Raising a lower bound a few operators at a time: 6 electrons in 6 orbitals of azete with its C1–H5 bond stretched to 1.25 Å

Azete (C₃H₃N, SMILES C1=CN=C1, with its heavy atoms numbered from the left), with its C1–H5 bond stretched from 1.07 to 1.25 Å. Bond lengths in Å: C1–C2 1.33; C2–N 1.54. We keep 6 electrons in 6 localized RHF/6-31G* orbitals, and freeze the other 22. Filled in the mean field: 1 = σ(C2–N), 2 = σ(C1–H5), 3 = π(C1–C2). Empty: 4 = π*(C1–C2), 5 = σ*(C1–H5), 6 = σ*(C2–N).

Let a_p and b_p remove an up and a down electron from orbital p, and E_pq = a_p†a_q + b_p†b_q. Then H = Σ h_pq E_pq + ½ Σ (pq|rs) (E_pq E_rs − δ_qr E_ps) is defined by these rounded integrals, with h_pq = h_qp and (pq|rs) = (qp|rs) = (rs|pq). Any others are set to zero. That can drop small repulsion integrals, apart from their mean field, which we add to h. With that and the rounding, this H is only a model of the active space. Energies are in millihartree.
h11 = −2598, h22 = −2439, h33 = −2297, h44 = −2046, h55 = −1747, h66 = −1780, h12 = 57, h15 = −3, h16 = −151, h25 = −253, h26 = 6, h34 = −39, h56 = 53
(11|11) = 703, (11|22) = 220, (11|33) = 362, (11|44) = 391, (11|55) = 229, (11|66) = 642, (22|22) = 642, (22|33) = 361, (22|44) = 372, (22|55) = 612, (22|66) = 226, (33|33) = 466, (33|44) = 471, (33|55) = 361, (33|66) = 375, (44|44) = 505, (44|55) = 372, (44|66) = 409, (55|55) = 632, (55|66) = 233, (66|66) = 641
(14|14) = 16, (16|16) = 171, (23|23) = 18, (24|24) = 25, (25|25) = 160, (34|34) = 139, (35|35) = 12, (36|36) = 12, (45|45) = 18, (46|46) = 19
(11|12) = −20, (11|15) = 41, (11|16) = −35, (11|25) = 39, (11|26) = −12, (11|34) = −87, (11|56) = −12, (22|12) = 15, (22|15) = −25, (22|16) = 25, (22|25) = 19, (22|26) = 18, (22|34) = 111, (22|56) = 16, (33|16) = 68, (33|25) = 84, (44|16) = 85, (44|25) = 92, (44|56) = 12, (55|12) = 15, (55|15) = −26, (55|16) = 23, (55|26) = 15, (55|34) = 108, (55|56) = 16, (66|12) = −18, (66|15) = 36, (66|16) = −17, (66|25) = 42, (66|26) = −12, (66|34) = −98
(12|25) = −12, (13|14) = −12, (13|46) = −13, (14|36) = −13, (14|46) = 17, (15|34) = −12, (16|34) = −41, (16|56) = 18, (23|24) = 21, (23|35) = 13, (23|45) = 16, (24|35) = 15, (24|45) = 19, (25|34) = 40, (35|45) = 14, (36|46) = −15

E₀ is the lowest energy of this finite-basis H for 6 electrons with total spin 0. ⟨H⟩ is linear in the moments γ_pq = ⟨E_pq⟩ and Γ(pq|rs) = ⟨E_pq E_rs⟩ − δ_qr γ_ps, the spin-free one- and two-electron reduced density matrices (RDMs). As H is real, we can take the state to be real, with γ_pq = γ_qp and Γ(pq|rs) = Γ(rs|pq) = Γ(qp|sr). Minimizing ⟨H⟩ over all values of the moments that meet a chosen set of necessary conditions is a semidefinite program, and gives a lower bound (the variational 2-RDM method, or bootstrap).

Our operators are the excitations E_pq, the triplet excitations M_pq = √6 b_p†a_q, the singlet pairs S_pq = b_q a_p + b_p a_q, the triplet pairs T_pq = √6 a_q a_p, the hole pairs S† and T†, and c_p = √2 a_p and c†. The square roots only clear fractions. Averaging a state over all directions of its spin leaves γ and Γ unchanged, so we always do so, for trial states too. Then γ and Γ determine the averages of our operators' products. Normal ordering gives
⟨E_pq†E_rs⟩ = δ_pr γ_qs + Γ(qp|rs)
⟨M_pq†M_rs⟩ = 3δ_pr γ_qs − Γ(qp|rs) − 2Γ(qs|rp)
⟨S_pq†S_rs⟩ = Γ(pr|qs) + Γ(ps|qr)
⟨T_pq†T_rs⟩ = Γ(pr|qs) − Γ(ps|qr)
For holes, add 2δ_pq w_rs + 2δ_rs w_pq − δ_ps w_rq − δ_rq w_ps to each Γ(pq|rs), where w = δ − γ.

The N-representability conditions that we impose are:
- Sum rules, two for the number of electrons and one for the total spin: Σ γ_pp = 6, Σ_r Γ(pq|rr) = 5γ_pq and Σ_r Γ(pr|rq) = −γ_pq.
- Box bounds: 0 ≤ γ_pp ≤ 2, 0 ≤ Γ(pp|qq) ≤ 4, and any other γ is within ±1 and Γ within ±2.
- ⟨A†A⟩ ≥ 0 for each single operator A above.
- The square O†O has ⟨O†O⟩ ≥ 0 for every real combination O of the operators in a chosen basis, so that their moment matrix ⟨A†B⟩ is positive semidefinite. It has a block for each type of operator, and the constant 1 counts as type E. Complete blocks give the P (S, T), Q (S†, T†) and G (E, M) conditions.

This H is small enough to diagonalize, so we do that first. To make a trial state, we take the main kets of the exact lowest state, and optimize and round their amplitudes. This trial state, which we don't normalize, gives an upper bound. In its kets, pq creates the singlet pair a_p†b_q† + a_q†b_p†, and pp creates a_p†b_p†.
ψ = 200|11 22 33⟩ − 40|11 22 44⟩ − 22|11 33 55⟩ − 21|22 33 66⟩ + 6|11 23 45⟩ + 5|11 44 55⟩ − 4|13 22 46⟩ + 4|22 44 66⟩ − 3|11 33 44⟩ − 2|22 33 44⟩ + 2|33 55 66⟩ + |15 22 34⟩ + |16 22 34⟩
Its energy is U ≈ −9190.527, and its correlation energy, counted from its first ket, is 70. The orbitals hold 1.98, 1.97, 1.92, 0.08, 0.03 and 0.02 electrons. By the gap we mean U minus the lower bound, and by a gain or loss a rise or fall of the lower bound. We also solve with complete blocks beforehand, and use that bound and E₀ to judge our progress and decide when to stop.

We start from 36 operators, and add 39 by a quick search that, after each solve, takes the candidate with the highest estimated gain per operator. That gives this basis:
Complete blocks: S, T
Block E: 1, E11, E15, E16, E22, E25, E34, E43, E52, E55, E61
Block M: M12, M13, M14, M21, M22, M23, M24, M25, M26, M31, M32
Block S†: S11†, S12†, S15†, S16†, S23†, S24†, S26†, S35†, S66†
Block T†: T13†, T14†, T23†, T24†, T35†, T36†, T45†, T46†
The bound is then −9228.9.

At each step we look for single operators or small groups that would rule out the current minimizer, and shortlist them, mainly by cheap estimates that use ψ. We try each candidate by solving again, and keep the one that raises the bound most per operator. Those that we show or work through are picked afterwards: the winner, and a sample that favours large gains and violations. Choices are made before rounding, and ties or very near ties are broken arbitrarily. Gains, losses and computed bounds follow from the rounded gaps, so a very small gain or loss shows as zero. Moments, matrix entries, weights and other diagnostics are each rounded from unrounded values, so they can disagree in the last digits, or show as zero when small. Numbers are computed in floating point unless they are called proved. Proved bounds are rounded outwards, and the windows between them come from the printed numbers, as do percentages. By the minimizer we mean the optimal moments, taken near their analytic centre if they aren't unique.

The dual solution is a certificate: it writes ⟨H⟩ as the bound plus nonnegative terms, such as weighted squares. A term's slack is its value in ψ, so the slacks add up to the gap and show where the bound, or ψ, falls short. In a tight certificate, an operator's square can therefore have a large weight only if the operator nearly annihilates ψ. A certificate's split into squares isn't unique, so squares that we quote in different places can come from different splits. If a square averages to −v at the minimizer, forcing it up to zero should raise the bound by about kv²/2, where k is its stiffness. A new operator often gains more than that, since it allows other squares too. One extra solve gives the stiffness of every square: 1/k = gᵀ(∇²Φ)⁻¹g, where g is the gradient of that average with respect to the independent moments, and Φ = −μ Σ log det is the interior-point solver's barrier, summed over the blocks and scalar inequalities, at the central path's point with μ = gap/200.

Step 1. The gap is 38.4. We try 29 candidates, and show 9.
(a) The minimizer has Γ(25|66) = 0.058 (0.00 in ψ; coefficient 84 in ⟨H⟩, counting every term with this moment), Γ(25|25) = −0.323 (−0.22 in ψ; coefficient 160 in ⟨H⟩), γ22 = 1.95, γ55 = 0.054, γ66 = 0.06, Γ(25|52) = 0.005 and Γ(66|66) = 0.05. For O = E25 − 0.5 E66 + 0.2 E52,
⟨O†O⟩ = [γ55 + Γ(25|52)] + 0.25[γ66 + Γ(66|66)] + 0.04[γ22 + Γ(25|52)] − 1.2Γ(25|66) + 0.4Γ(25|25) = 0.059 + 0.028 + 0.078 − 0.070 − 0.129 = −0.034, against 0.029 in ψ.
Adding E66 would give the enlarged matrix the lowest eigenvalue −0.069, whose eigenvector's square has stiffness 1100, which suggests a gain of 2.6. It gains 7.4.
(b) The minimizer has Γ(22|55) = 0.021. For O = M25 − 0.2 M52,
⟨O†O⟩ = [3γ55 − 2Γ(22|55) − Γ(25|52)] + 0.04[3γ22 − 2Γ(22|55) − Γ(25|52)] + 1.2Γ(25|25) = 0.115 + 0.232 − 0.388 = −0.041, against 0.053 in ψ.
Adding M52 would give eigenvalue −0.075 and stiffness 940, so we expect 2.6. It gains 3.3.
Gains from other candidates: E21 → 1.3; M16 → 0.9; M35 → 2.0; S25† → 0.7; S25†, S33† and S44† → 3.7; S33† → 1.1; T12† and T16† → 1.5.
We keep E66, which counts the electrons in σ*(C2–N). The sum E11 + E66 counts the electrons in σ(C2–N) and σ*(C2–N) together, and that number fluctuates much less than its parts: its variance is 0.00047 in ψ, against 0.044 for E66 alone. The new certificate has E66 in the square of E34 − 0.63 E66 − 0.62 E11 + 0.24 E43 + …, with weight 118, and its cross terms with E66 supply −185 of the coefficient −196 of Γ(34|66) in ⟨H⟩.

Step 2. The gap is 31.0. We try 29 candidates, and show 10.
Slack in each block or other part of the certificate, leaving out any that rounds to zero: single operators 3.0, E 3.8, M 4.0, S 13.8, S† 2.6, T 2.6, T† 1.2.
Terms with most slack, taking at most one from each block: the square of S55 + 0.59 S44 + 0.23 S25 + 0.21 S22 + … with weight 82 has 3.8; the square of E25 − 0.93 E16 + 0.68 E34 + 0.73 + … with weight 70 has 2.1.
(a) The minimizer has Γ(14|42) = 0.044 (0.00 in ψ; coefficient 0 in ⟨H⟩), Γ(44|44) = 0.092 (0.077 in ψ), γ22 = 1.954, γ44 = 0.092, Γ(11|22) = 3.883, Γ(12|21) = −1.95 and Γ(12|44) = −0.038. For O = M44 + 0.6 M12,
⟨O†O⟩ = [3γ44 − 3Γ(44|44)] + 0.36[3γ22 − 2Γ(11|22) − Γ(12|21)] − 1.2[Γ(12|44) + 2Γ(14|42)] = 0.000 + 0.017 − 0.060 = −0.043, against 0.041 in ψ.
Adding M44 would give eigenvalue −0.064 and stiffness 90, so we expect 0.2. It gains 0.6.
(b) The minimizer has Γ(25|25) = −0.318 (−0.22 in ψ; coefficient 160 in ⟨H⟩), Γ(22|55) = 0.025 (0.004 in ψ), γ55 = 0.053 and Γ(25|52) = 0.004. For O = M25 − 0.2 M52,
⟨O†O⟩ = [3γ55 − 2Γ(22|55) − Γ(25|52)] + 0.04[3γ22 − 2Γ(22|55) − Γ(25|52)] + 1.2Γ(25|25) = 0.105 + 0.232 − 0.382 = −0.045, against 0.053 in ψ.
Adding M52 would give eigenvalue −0.089 and stiffness 910, so we expect 3.6. It gains 4.1.
(c) The minimizer has Γ(13|53) = 0.16 (0.00 in ψ; coefficient 0 in ⟨H⟩), γ33 = 1.90, Γ(11|33) = 3.77, Γ(13|31) = −1.88, Γ(33|55) = 0.03 and Γ(35|53) = −0.03. For O = M13 + 0.9 M35,
⟨O†O⟩ = [3γ33 − 2Γ(11|33) − Γ(13|31)] + 0.81[3γ55 − 2Γ(33|55) − Γ(35|53)] − 5.4Γ(13|53) = 0.04 + 0.10 − 0.86 = −0.72, against 0.070 in ψ.
Adding M35 would give eigenvalue −0.61 and stiffness 15, so we expect 2.8. It gains 2.1.
Gains from other candidates: E12 → 2.2; E23 and E35 → 1.5; E26 → 2.7; E65 → 0.8; S25†, S33† and S44† → 4.3; S33† → 0.9; T12† and T16† → 1.5.
We keep M52, which moves an electron from σ(C1–H5) to σ*(C1–H5) and flips its spin. To see why M25 and M52 go together, note that M25|11 33 55⟩ = −M52|11 22 33⟩. These kets have amplitudes −22 and 200 in ψ, so they cancel in M25 − 0.11 M52. Its square averages to 0.0053 in ψ, against 0.077 for M25 alone. The new certificate has M52 in the square of M25 − 0.14 M52 + 0.13 M21 − 0.06 M22 + …, with weight 97, and its cross terms with M52 supply 83 of the coefficient 160 of Γ(25|25) in ⟨H⟩.

Step 3. The gap is 26.88. We try 30 candidates.
The off-diagonal moments that lower the minimizer's energy most, relative to ψ, are Γ(16|16) = −0.27 (−0.21 in ψ; coefficient 171 in ⟨H⟩), Γ(25|25) = −0.28 (−0.22 in ψ; coefficient 160 in ⟨H⟩), Γ(15|34) = 0.26 (0.02 in ψ; coefficient −24 in ⟨H⟩) and Γ(11|34) = 0.029 (0.000 in ψ; coefficient −174 in ⟨H⟩).
As a check, we then solve for each operator not yet in block M, with these gains: M11 → 2.31; M15 → 0.05; M16 → 1.14; M33 → 1.16; M34 → 0.24; M35 → 0.69; M36 → 0.28; M41 → 0.03; M42 → 0.20; M43 → 2.44; M44 → 0.61; M45 → 0.39; M46 → 0.19; M51 → 0.12; M53 → 0.32; M54 → 0.06; M55 → 0.57; M56 → 0.17; M61 → 0.01; M62 → 0.20; M63 → 0.20; M64 → 0.06; M65 → 0.24; M66 → 0.18.
And for each not yet in block S†: S13† → 0.01; S14† → 0.08; S22† → 0.27; S25† → 0.29; S33† → 0.32; S34† → 0.61; S36† → 0.01; S44† → 0.30; S45† → 0.40; S46† → 0.10; S55† → 0.01; S56† → 0.58.
The best of these is also the best of our candidates. We keep M43, which moves an electron from π(C1–C2) to π*(C1–C2) and flips its spin.

Step 4. The gap is 24.44. We try 30 candidates, and show 11.
(a) The minimizer has Γ(13|14) = 0.04 (0.00 in ψ; coefficient −24 in ⟨H⟩) and Γ(15|34) = 0.28 (0.02 in ψ; coefficient −24 in ⟨H⟩). For A = M14, B = M31 and C = M53,
⟨A†A⟩ = 3γ44 − 2Γ(11|44) − Γ(14|41) = 0.076
⟨A†B⟩ = −3Γ(13|14) = −0.131, ⟨B†B⟩ = 3γ11 − 2Γ(11|33) − Γ(13|31) = 0.24
⟨A†C⟩ = −Γ(14|35) − 2Γ(15|34) = −0.30, ⟨B†C⟩ = −3Γ(13|53) = −0.34, ⟨C†C⟩ = 3γ33 − 2Γ(33|55) − Γ(35|53) = 5.67
So O = A + 0.6B + 0.1C has ⟨O†O⟩ = −0.039, against 0.14 in ψ.
Adding M53 would give eigenvalue −0.038 and stiffness 190, so we expect 0.14. It gains 0.26.
(b) The minimizer has Γ(15|34) = 0.275 (0.02 in ψ; coefficient −24 in ⟨H⟩), γ11 = 1.96, γ33 = 1.90, γ44 = 0.097, Γ(15|43) = −0.05, Γ(15|51) = 0.01, Γ(34|34) = −0.405 and Γ(34|43) = 0.002. For O = E34 + 0.2 E43 − 0.1 E51,
⟨O†O⟩ = [γ44 + Γ(34|43)] + 0.04[γ33 + Γ(34|43)] + 0.01[γ11 + Γ(15|51)] + 0.4Γ(34|34) − 0.2Γ(15|34) − 0.04Γ(15|43) = 0.099 + 0.076 + 0.020 − 0.162 − 0.055 + 0.002 = −0.020, against 0.020 in ψ.
Adding E51 would give eigenvalue −0.037 and stiffness 1500, so we expect 1.0. It gains 2.46.
(c) The minimizer has Γ(13|63) = 0.080 (0.00 in ψ; coefficient 0 in ⟨H⟩), γ66 = 0.04, Γ(11|33) = 3.77, Γ(13|31) = −1.90, Γ(33|66) = 0.02 and Γ(36|63) = −0.02. For O = M13 + 0.9 M36,
⟨O†O⟩ = [3γ33 − 2Γ(11|33) − Γ(13|31)] + 0.81[3γ66 − 2Γ(33|66) − Γ(36|63)] − 5.4Γ(13|63) = 0.06 + 0.08 − 0.43 = −0.29, against 0.068 in ψ.
Adding M36 would give eigenvalue −0.23 and stiffness 3.5, so we expect 0.09. It gains 0.18. The new minimizer satisfies this square mainly by moving Γ(13|63) from 0.080 to 0.020.
Gains from other candidates: E14, E31 and E53 → 0.92; E26 → 2.04; M11 → 1.77; M33 → 1.18; M35 → 0.56; S34† → 0.63; S56† → 0.54; T12† and T16† → 1.27.
We keep E51, which moves an electron from σ(C2–N) to σ*(C1–H5).

Step 5. The gap is 21.98. We try 30 candidates, and show 7.
Slack by part: single operators 2.2, E 2.9, M 3.0, S 8.6, S† 2.3, T 2.1, T† 0.9.
Terms with most slack: the square of S44 + 0.65 S25 + 0.46 S66 + 0.34 S55 + … with weight 43 has 2.7; the square of E34 + 0.91 E25 − 0.56 E16 + 0.76 + … with weight 99 has 1.4; the square of M24 − 0.73 M32 + 0.41 M23 − 0.05 M14 + … with weight 8.0 has 1.2.
(a) The minimizer has Γ(12|25) = 0.032 (0.000 in ψ; coefficient −24 in ⟨H⟩). For A = E25, B = E21, C = E52 and D = E43,
⟨A†A⟩ = γ55 + Γ(25|52) = 0.0421
⟨A†B⟩ = γ15 + Γ(12|25) = 0.0136, ⟨B†B⟩ = γ11 + Γ(12|21) = 0.015
⟨A†C⟩ = Γ(25|25) = −0.259, ⟨B†C⟩ = Γ(12|52) = −0.003, ⟨C†C⟩ = γ22 + Γ(25|52) = 1.96
⟨A†D⟩ = Γ(25|34) = −0.122, ⟨B†D⟩ = Γ(12|43) = 0.013, ⟨C†D⟩ = Γ(25|43) = 0.04, ⟨D†D⟩ = γ33 + Γ(34|43) = 1.90
So O = A − 0.6B + 0.1C + 0.07D has ⟨O†O⟩ = −0.0090, against 0.013 in ψ.
Adding E21 would give eigenvalue −0.017 and stiffness 1300, so we expect 0.19. It gains 1.12.
(b) The minimizer has Γ(22|26) = −0.07 (0.00 in ψ; coefficient 36 in ⟨H⟩) and γ26 = −0.06 (0.00 in ψ; coefficient 12 in ⟨H⟩). For A = E26, B = E11 and C = E22,
⟨A†A⟩ = γ66 + Γ(26|62) = 0.02
⟨A†B⟩ = Γ(11|26) = 0.02, ⟨B†B⟩ = γ11 + Γ(11|11) = 3.93
⟨A†C⟩ = γ26 + Γ(22|26) = −0.13, ⟨B†C⟩ = Γ(11|22) = 3.89, ⟨C†C⟩ = γ22 + Γ(22|22) = 3.90
So O = A − 0.7B + 0.7C has ⟨O†O⟩ = −0.17, against 0.048 in ψ.
Adding E26 would give eigenvalue −0.088 and stiffness 630, so we expect 2.4. It gains 2.24.
Gains from other candidates: E56 → 0.28; M11 → 2.07; M35 → 0.57; S34† → 0.80; S44† → 0.33.
We keep E26, which moves an electron from σ*(C2–N) to σ(C1–H5). Since E26 takes an electron from the nearly empty σ*(C2–N), it nearly annihilates ψ, and its square averages to only 0.0002 there. The new certificate has E26 in the square of E16 + 0.96 E22 + 0.47 E26 − 0.82 + …, with weight 42, and its cross terms with E26 supply 5.4 of the coefficient 12 of γ26 in ⟨H⟩.

Step 6. The gap is 19.74. We try 29 candidates, and show 7.
(a) The minimizer has Γ(13|14) = 0.046 (0.00 in ψ; coefficient −24 in ⟨H⟩), γ11 = 1.968, γ33 = 1.901, γ44 = 0.099, Γ(11|11) = 1.968, Γ(33|44) = 0.003 and Γ(34|43) = 0.002. For O = S34† − 0.7 S11†,
⟨O†O⟩ = [2 − γ33 − γ44 + Γ(33|44) + Γ(34|43)] + 0.49[4 − 4γ11 + 2Γ(11|11)] − 2.8Γ(13|14) = 0.005 + 0.031 − 0.129 = −0.093, against 0.025 in ψ.
Adding S34† would give eigenvalue −0.087 and stiffness 460, so we expect 1.7. It gains 0.77.
(b) The minimizer has Γ(23|42) = −0.033 (0.000 in ψ; coefficient 42 in ⟨H⟩) and γ44 = 0.099 (0.083 in ψ). For A = S24†, B = S23† and C = S45†,
⟨A†A⟩ = 2 − γ22 − γ44 + Γ(22|44) + Γ(24|42) = 0.0114
⟨A†B⟩ = −γ34 + Γ(22|34) + Γ(23|42) = −0.0205, ⟨B†B⟩ = 2 − γ22 − γ33 + Γ(22|33) + Γ(23|32) = 0.044
⟨A†C⟩ = −γ25 + Γ(24|45) + Γ(25|44) = −0.020, ⟨B†C⟩ = Γ(24|35) + Γ(25|34) = −0.186, ⟨C†C⟩ = 2 − γ44 − γ55 + Γ(44|55) + Γ(45|54) = 1.88
So O = A + 0.7B + 0.1C has ⟨O†O⟩ = −0.0070, against 0.031 in ψ.
Adding S45† would give eigenvalue −0.0069 and stiffness 9900, so we expect 0.24. It gains 0.39.
Gains from other candidates: M33 → 0.72; M35 → 0.76; M36 → 0.20; M42 → 0.36; M55 → 0.57.
We keep S34†, which puts a singlet pair into π(C1–C2) and π*(C1–C2). Since S34† puts an electron into the nearly full π(C1–C2), it nearly annihilates ψ, and its square averages to only 0.0036 there. The new certificate has S34† in the square of S16† + 0.88 S11† − 0.7 S26† − 0.3 S34† + …, with weight 20, and its cross terms with S34† supply −22 of the coefficient −24 of Γ(13|14) in ⟨H⟩.

Step 7. The gap is 18.97. We try 29 candidates, and show 10.
(a) The minimizer has Γ(23|24) = −0.041 (0.00 in ψ; coefficient 42 in ⟨H⟩), γ22 = 1.960, γ33 = 1.901, γ44 = 0.098, Γ(22|22) = 1.955, Γ(33|44) = 0.001 and Γ(34|43) = 0.001. For O = S34† + 0.7 S22†,
⟨O†O⟩ = [2 − γ33 − γ44 + Γ(33|44) + Γ(34|43)] + 0.49[4 − 4γ22 + 2Γ(22|22)] + 2.8Γ(23|24) = 0.003 + 0.034 − 0.115 = −0.078, against 0.027 in ψ.
Adding S22† would give eigenvalue −0.058 and stiffness 810, so we expect 1.4. It gains 1.10.
(b) The minimizer has γ12 = −0.016 (0.000 in ψ; coefficient 114 in ⟨H⟩) and γ55 = 0.041 (0.027 in ψ). For A = T15† and B = T25†,
⟨A†A⟩ = 6 − 3γ11 − 3γ55 + Γ(11|55) − Γ(15|51) = 0.00
⟨A†B⟩ = −3γ12 + Γ(12|55) − Γ(15|52) = 0.043, ⟨B†B⟩ = 6 − 3γ22 − 3γ55 + Γ(22|55) − Γ(25|52) = 0
So O = A − B has ⟨O†O⟩ = −0.086, against 0.077 in ψ.
Adding T15† and T25† would give eigenvalue −0.042 and stiffness 300, so we expect 0.26. They gain 0.49, though neither helps alone.
Gains from other candidates: E12 → 0.35; E44 → 0.24; M34 → 0.29; M35 → 0.76; M36 → 0.20; M42 → 0.38; S13† → 0.08; S44† → 0.44.
We keep S22†, which puts a singlet pair into σ(C1–H5).

Step 8. The gap is 17.87. We try 30 candidates, and show 11.
(a) The minimizer has Γ(13|63) = 0.07 (0.00 in ψ; coefficient 0 in ⟨H⟩). For A = S16†, B = S33†, C = S44† and D = S55†,
⟨A†A⟩ = 2 − γ11 − γ66 + Γ(11|66) + Γ(16|61) = 0.01
⟨A†B⟩ = 2Γ(13|63) = 0.147, ⟨B†B⟩ = 4 − 4γ33 + 2Γ(33|33) = 0.17
⟨A†C⟩ = 2Γ(14|64) = −0.03, ⟨B†C⟩ = 2Γ(34|34) = −0.77, ⟨C†C⟩ = 4 − 4γ44 + 2Γ(44|44) = 3.82
⟨A†D⟩ = 2Γ(15|65) = −0.01, ⟨B†D⟩ = 2Γ(35|35) = −0.16, ⟨C†D⟩ = 2Γ(45|45) = 0.07, ⟨D†D⟩ = 4 − 4γ55 + 2Γ(55|55) = 3.92
So O = A − B − 0.2C − 0.03D has ⟨O†O⟩ = −0.26, against 0.006 in ψ.
Adding S33†, S44† and S55† would give eigenvalue −0.20 and stiffness 27, so we expect 0.54. They gain 2.50, and separately they gain 0.28, 0.43 and 0.38.
(b) The minimizer has Γ(13|63) = 0.073 (0.00 in ψ; coefficient 0 in ⟨H⟩), γ33 = 1.91, γ66 = 0.03, Γ(11|33) = 3.80, Γ(13|31) = −1.91, Γ(33|66) = 0.04 and Γ(36|63) = −0.03. For O = M13 + M36,
⟨O†O⟩ = [3γ33 − 2Γ(11|33) − Γ(13|31)] + [3γ66 − 2Γ(33|66) − Γ(36|63)] − 6Γ(13|63) = 0.04 + 0.04 − 0.44 = −0.36, against 0.069 in ψ.
Adding M36 would give eigenvalue −0.19 and stiffness 10, so we expect 0.18. It gains 0.16. The new minimizer satisfies this square mainly by moving Γ(13|63) from 0.073 to 0.005.
(c) The minimizer has Γ(23|53) = −0.068 (0.00 in ψ; coefficient 26 in ⟨H⟩), γ33 = 1.908, γ55 = 0.04, Γ(22|33) = 3.78, Γ(23|32) = −1.86, Γ(33|55) = 0.02 and Γ(35|53) = −0.02. For O = M23 − 0.9 M35,
⟨O†O⟩ = [3γ33 − 2Γ(22|33) − Γ(23|32)] + 0.81[3γ55 − 2Γ(33|55) − Γ(35|53)] + 5.4Γ(23|53) = 0.02 + 0.08 − 0.37 = −0.27, against 0.077 in ψ.
Adding M35 would give eigenvalue −0.21 and stiffness 5.2, so we expect 0.11. It gains 0.81.
Gains from other candidates: E23, E32 and E35 → 0.47; E23 and E35 → 0.27; E33 → 0.26; M11 → 0.62; M34 → 0.26; S14† → 0.11; S45† → 0.30; S55† → 0.38.
We keep S33†, S44† and S55†. Note that S22†|11 33 55⟩ = S55†|11 22 33⟩. These kets have amplitudes −22 and 200 in ψ, so they cancel in S22† + 0.11 S55†. Its square averages to 0.0010 in ψ, against 0.049 for S22† alone. The new certificate has S55† in the square of S22† + 0.15 S34† + 0.14 S33† + 0.13 S55† + …, with weight 57, and its cross terms with S55† supply 30 of the coefficient 160 of Γ(25|25) in ⟨H⟩.

Step 9. The gap is 15.37. We try 32 candidates, and show 10.
Terms with most slack: the square of S46 + 0.24 S14 − 0.23 S36 − 0.14 S13 + … with weight 85 has 1.9; the square of S14† with weight 60 has 1.3.
(a) The minimizer has Γ(23|23) = 0.026 (0.006 in ψ; coefficient 18 in ⟨H⟩) and Γ(23|32) = −1.871 (−1.888 in ψ; coefficient 18 in ⟨H⟩). For A = M23, B = M24, C = M32 and D = M54,
⟨A†A⟩ = 3γ33 − 2Γ(22|33) − Γ(23|32) = 0.0381
⟨A†B⟩ = 3γ34 − 2Γ(22|34) − Γ(23|42) = 0.0173, ⟨B†B⟩ = 3γ44 − 2Γ(22|44) − Γ(24|42) = 0.064
⟨A†C⟩ = −3Γ(23|23) = −0.0767, ⟨B†C⟩ = −3Γ(23|24) = 0.000, ⟨C†C⟩ = 3γ22 − 2Γ(22|33) − Γ(23|32) = 0.180
⟨A†D⟩ = −Γ(23|45) − 2Γ(25|43) = −0.031, ⟨B†D⟩ = −Γ(24|45) − 2Γ(25|44) = 0.037, ⟨C†D⟩ = −Γ(23|54) − 2Γ(24|53) = 0.003, ⟨D†D⟩ = 3γ44 − 2Γ(44|55) − Γ(45|54) = 0.17
So O = A − 0.4B + 0.4C + 0.2D has ⟨O†O⟩ = −0.0091, against 0.10 in ψ.
Adding M54 would give eigenvalue −0.014 and stiffness 250, so we expect 0.02. It gains 0.07.
(b) The minimizer has Γ(23|53) = −0.05 (0.00 in ψ; coefficient 26 in ⟨H⟩). For A = S25†, B = S33† and C = S44†,
⟨A†A⟩ = 2 − γ22 − γ55 + Γ(22|55) + Γ(25|52) = 0.00
⟨A†B⟩ = 2Γ(23|53) = −0.10, ⟨B†B⟩ = 4 − 4γ33 + 2Γ(33|33) = 0.17
⟨A†C⟩ = 2Γ(24|54) = 0.02, ⟨B†C⟩ = 2Γ(34|34) = −0.76, ⟨C†C⟩ = 4 − 4γ44 + 2Γ(44|44) = 3.82
So O = A + 0.9B + 0.2C has ⟨O†O⟩ = −0.16, against 0.004 in ψ.
Adding S25† would give eigenvalue −0.095 and stiffness 160, so we expect 0.72. It gains 0.94.
Gains from other candidates: E21 → 0.28; M16, M34 and M61 → 2.68; M33 → 0.60; M34 → 0.64; M35 → 0.57; S45† → 0.35; S56† → 0.25; T15†, T16† and T25† → 0.77.
We keep S25†, which puts a singlet pair into σ(C1–H5) and σ*(C1–H5). The new certificate has S25† in the square of S25† + 0.8 S16† + 0.72 S22† + 0.19 S33† + …, with weight 32, and its cross terms with S25† supply 24 of the coefficient 26 of Γ(23|53) in ⟨H⟩.

Step 10. The gap is 14.43. We try 30 candidates, and show 11.
(a) The minimizer has Γ(14|36) = 0.17 (0.03 in ψ; coefficient −26 in ⟨H⟩). For A = M16, B = M34, C = M43 and D = M61,
⟨A†A⟩ = 3γ66 − 2Γ(11|66) − Γ(16|61) = 0.09
⟨A†B⟩ = −2Γ(13|46) − Γ(16|43) = −0.055, ⟨B†B⟩ = 3γ44 − 2Γ(33|44) − Γ(34|43) = 0.24
⟨A†C⟩ = −2Γ(14|36) − Γ(16|34) = −0.42, ⟨B†C⟩ = −3Γ(34|34) = 1.16, ⟨C†C⟩ = 3γ33 − 2Γ(33|44) − Γ(34|43) = 5.73
⟨A†D⟩ = −3Γ(16|16) = 0.74, ⟨B†D⟩ = −2Γ(14|36) − Γ(16|34) = −0.42, ⟨C†D⟩ = −2Γ(13|46) − Γ(16|43) = −0.05, ⟨D†D⟩ = 3γ11 − 2Γ(11|66) − Γ(16|61) = 5.89
So O = A − 0.9B + 0.2C − 0.2D has ⟨O†O⟩ = −0.18, against 0.043 in ψ.
Adding M16, M34 and M61 would give eigenvalue −0.13 and stiffness 77, so we expect 0.65. They gain 2.48, and separately they gain 0.06, 0.57 and 0.00.
(b) The minimizer has Γ(13|41) = 0.025 (0.000 in ψ; coefficient −24 in ⟨H⟩), Γ(13|31) = −1.914 (−1.893 in ψ; coefficient 0 in ⟨H⟩), Γ(13|46) = 0.039 (0.026 in ψ; coefficient −26 in ⟨H⟩), γ33 = 1.914, γ34 = −0.003, γ44 = 0.086, Γ(14|41) = −0.07, Γ(14|46) = −0.007 and Γ(46|64) = 0.01. For O = E13 − 0.5 E14 − 0.4 E64,
⟨O†O⟩ = [γ33 + Γ(13|31)] + 0.25[γ44 + Γ(14|41)] + 0.16[γ44 + Γ(46|64)] − [γ34 + Γ(13|41)] − 0.8Γ(13|46) + 0.4Γ(14|46) = 0.000 + 0.004 + 0.015 − 0.022 − 0.031 − 0.003 = −0.037, against 0.018 in ψ.
Adding E13, E14 and E64 would give eigenvalue −0.026 and stiffness 930, so we expect 0.31. They gain 0.33, though none of them helps alone.
Gains from other candidates: E56 → 0.29; M11 → 0.35; M11, M33 and M34 → 1.25; M33 → 0.53; M34 → 0.57; M54 → 0.04; M55 → 0.12; S45† → 0.33; T15†, T16† and T25† → 0.66.
We keep M16, M34 and M61. Note that M16|22 33 66⟩ = −M61|11 22 33⟩. These kets have amplitudes −21 and 200 in ψ, so they cancel in M16 − 0.1 M61. Its square averages to 0.0027 in ψ, against 0.067 for M16 alone. The new certificate has M61 in the square of M16 − 0.12 M61 + 0.06 M12 + 0.06 M43 + …, with weight 94, and its cross terms with M61 supply 65 of the coefficient 171 of Γ(16|16) in ⟨H⟩.

Step 11. The gap is 11.95. We try 41 candidates, and show 10.
Slack by part: single operators 0.6, E 1.9, M 2.2, S 3.4, S† 1.9, T 1.9, T† 0.1.
Off the diagonal, the energy is lowered most by Γ(25|34) = −0.11 (−0.06 in ψ; coefficient 80 in ⟨H⟩), Γ(25|44) = −0.017 (0.000 in ψ; coefficient 184 in ⟨H⟩), Γ(16|16) = −0.224 (−0.206 in ψ; coefficient 171 in ⟨H⟩) and Γ(25|25) = −0.236 (−0.217 in ψ; coefficient 160 in ⟨H⟩).
add | lowest eigenvector of the enlarged matrix | eigenvalue −v | eigenvector's square in ψ | k | kv²/2 | gain
E23, E32, E45, E54 | 0.6 E45 − 0.5 E23 − 0.4 E54 + 0.4 E32 | −0.049 | 0.014 | 1100 | 1.3 | 1.33
E32, E45 | 0.9 E45 + 0.5 E32 | −0.023 | 0.013 | 2200 | 0.58 | 0.52
E44 | 0.6 E25 − 0.4 E55 + 0.4 E11 + 0.2 E44 + … | −0.0061 | 0.0069 | 3700 | 0.07 | 0.21
M11 | 0.7 M11 + 0.6 M25 + 0.2 M34 − 0.1 M21 + … | −0.022 | 0.0068 | 530 | 0.13 | 0.22
M33 | 0.7 M33 − 0.5 M25 + 0.5 M16 + 0.1 M22 + … | −0.044 | 0.010 | 190 | 0.18 | 0.14
M44 | 0.7 M44 − 0.6 M16 − 0.3 M22 + 0.2 M12 + … | −0.039 | 0.015 | 190 | 0.14 | 0.10
M66 | 0.7 M66 − 0.5 M34 + 0.4 M25 + 0.4 M22 + … | −0.021 | 0.0067 | 1000 | 0.22 | 0.27
S13† | 0.8 S24† + 0.5 S23† + 0.4 S35† − 0.2 S13† | −0.0010 | 0.018 | 2700 | <0.01 | 0.00
S45† | 0.9 S23† + 0.3 S24† + 0.2 S35† + 0.1 S45† | −0.013 | 0.0083 | 2100 | 0.18 | 0.22
T15†, T25† | 0.9 T25† − 0.5 T15† | −0.0090 | 0.021 | 1800 | 0.07 | 0.18
We keep E23, E32, E45 and E54. The new certificate has E54 in the square of E45 − 0.71 E23 + 0.6 E32 − 0.43 E54, with weight 27, and its cross terms with E54 supply 16 of the coefficient 32 of Γ(23|45) in ⟨H⟩.

At step 11 we also tried adding many operators at once and pruning them, but got no better small group. With 18 operators added, the bound is −9201.15 and the gap is 10.62. We stop here to keep the program small.

To judge what completing one block would gain, we can add up kv²/2 over the negative eigenvectors that it would have at the last minimizer:
block | lowest eigenvalue | Σ kv²/2 | gain
E | −0.053 | 1.3 | 3.60
M | −0.079 | 1.4 | 2.59
S† | −0.019 | 0.27 | 0.53
T† | −0.021 | 0.17 | 0.41
Completing every block, which gives all of P, Q and G, would leave a gap of 5.73. Adding the T1 and T2 conditions as well, ⟨O†O + OO†⟩ ≥ 0 for every cubic O, would leave 0.852.

Call an orbital full if it holds over 1.5 electrons in ψ, empty if under 0.5, and otherwise half-full. This is what the bound loses when a whole class of operators is taken out of the basis, leaving aside the constant and any linear operators:
block | takes electrons from | puts them into | operators | loss
E | full | full | 4 | 47.7
E | empty | full | 5 | 83.5
E | full | empty | 4 | 71.2
E | empty | empty | 4 | 26.7
M | full | full | 7 | 1.30
M | empty | full | 6 | 5.23
M | full | empty | 3 | 5.19
S | full, full | – | 6 | 6.48
S | empty, full | – | 9 | 162.2
S | empty, empty | – | 6 | 126.4
S† | – | full, full | 5 | 9.20
S† | – | empty, full | 7 | 6.66
S† | – | empty, empty | 3 | 3.34
T | full, full | – | 3 | 0.07
T | empty, full | – | 9 | 2.03
T | empty, empty | – | 3 | 0.94
T† | – | full, full | 2 | 0.07
T† | – | empty, full | 4 | 0.07
T† | – | empty, empty | 2 | 0.00

A cheaper search takes the candidate with the highest score per operator at each step, without trying the others. Let −v be the lowest eigenvalue that the candidate's block would have at the minimizer, and s the average in ψ of that eigenvector's square. To offset the factors √6, we divide the violations in blocks M, T and T† by 3 before comparing them. From the same start, each score picks up to 14 operators, and stops sooner if it finds no candidate that fits. These are its picks, and the gap after each:
By the violation v: S33† → 37.3; S25† → 35.4; S34† → 32.9; S22† → 31.1; S44† → 28.26; S55† → 23.76; E12 → 22.84; E66 → 18.50; E51 → 16.00; E26 → 15.80; E44 → 15.49; S14† → 15.48; S13† → 15.28; S45† → 14.98.
By the relative violation v/(v + s): M35 → 36.4; S25† → 35.8; S34† → 35.1; M11 → 33.5; E66 → 24.28; E26 → 23.20; M36 → 23.03; S22† → 21.73; S55† → 20.22; M33 → 19.71; M44 → 18.25; M66 → 17.47; S44† → 16.67; S33† → 15.83.
By their product v²/(v + s): M35 → 36.4; S33† → 35.8; E26 → 34.4; E66 → 25.77; S25† → 24.29; S34† → 23.75; S22† and S55† → 20.15; S44† → 18.59; E51 → 15.89; M34, M43 and M52 → 13.86; M33 → 13.45.
By the estimate kv²/2, capped at gap × v/(v + s): E66 → 31.0; M52 → 26.88; E26 → 24.52; S34† → 23.89; S22† → 22.73; E51 → 20.00; M43 → 17.87; S55† → 17.49; S44† → 16.32; S33† → 15.37; S25† → 14.43; M11 → 14.08; M55 → 13.50; S45† → 13.16.
The search above left 11.95 after 14 operators.

The sum-of-squares certificate for the conditions that we chose, rounded to rational numbers and verified in exact arithmetic, proves E₀ ≥ −9201.15. These are some of its main squares:
weight | operator | slack
280 | E16 + 0.14 E15 − 0.13 E55 + 0.43 + … | 0.6
243 | E25 − 0.32 E55 − 0.3 E22 + 0.83 + … | 0.3
188 | E34 + 0.43 E22 − 0.43 E66 + 0.39 E55 + … | 0.7
122 | E22 + 0.98 E55 + 0.13 E26 − 1.96 + … | 0.1
85 | M16 − 0.11 M61 + 0.11 M12 + 0.04 M43 + … | 0.5
61 | M25 + 0.16 M34 − 0.13 M52 + 0.13 M22 + … | 0.2
The sum E22 + E55 counts the electrons in σ(C1–H5) and σ*(C1–H5) together, and that number fluctuates much less than its parts: its variance is 0.00093 in ψ, against 0.051 for E55 alone.

With the trial state, we have proved −9201.15 ≤ E₀ ≤ −9190.52, a window of 10.63, or 15% of ψ's correlation energy. Our earlier diagonalization gave E₀ ≈ −9191.29, so the lower bound is off by 9.86 and the upper by 0.77.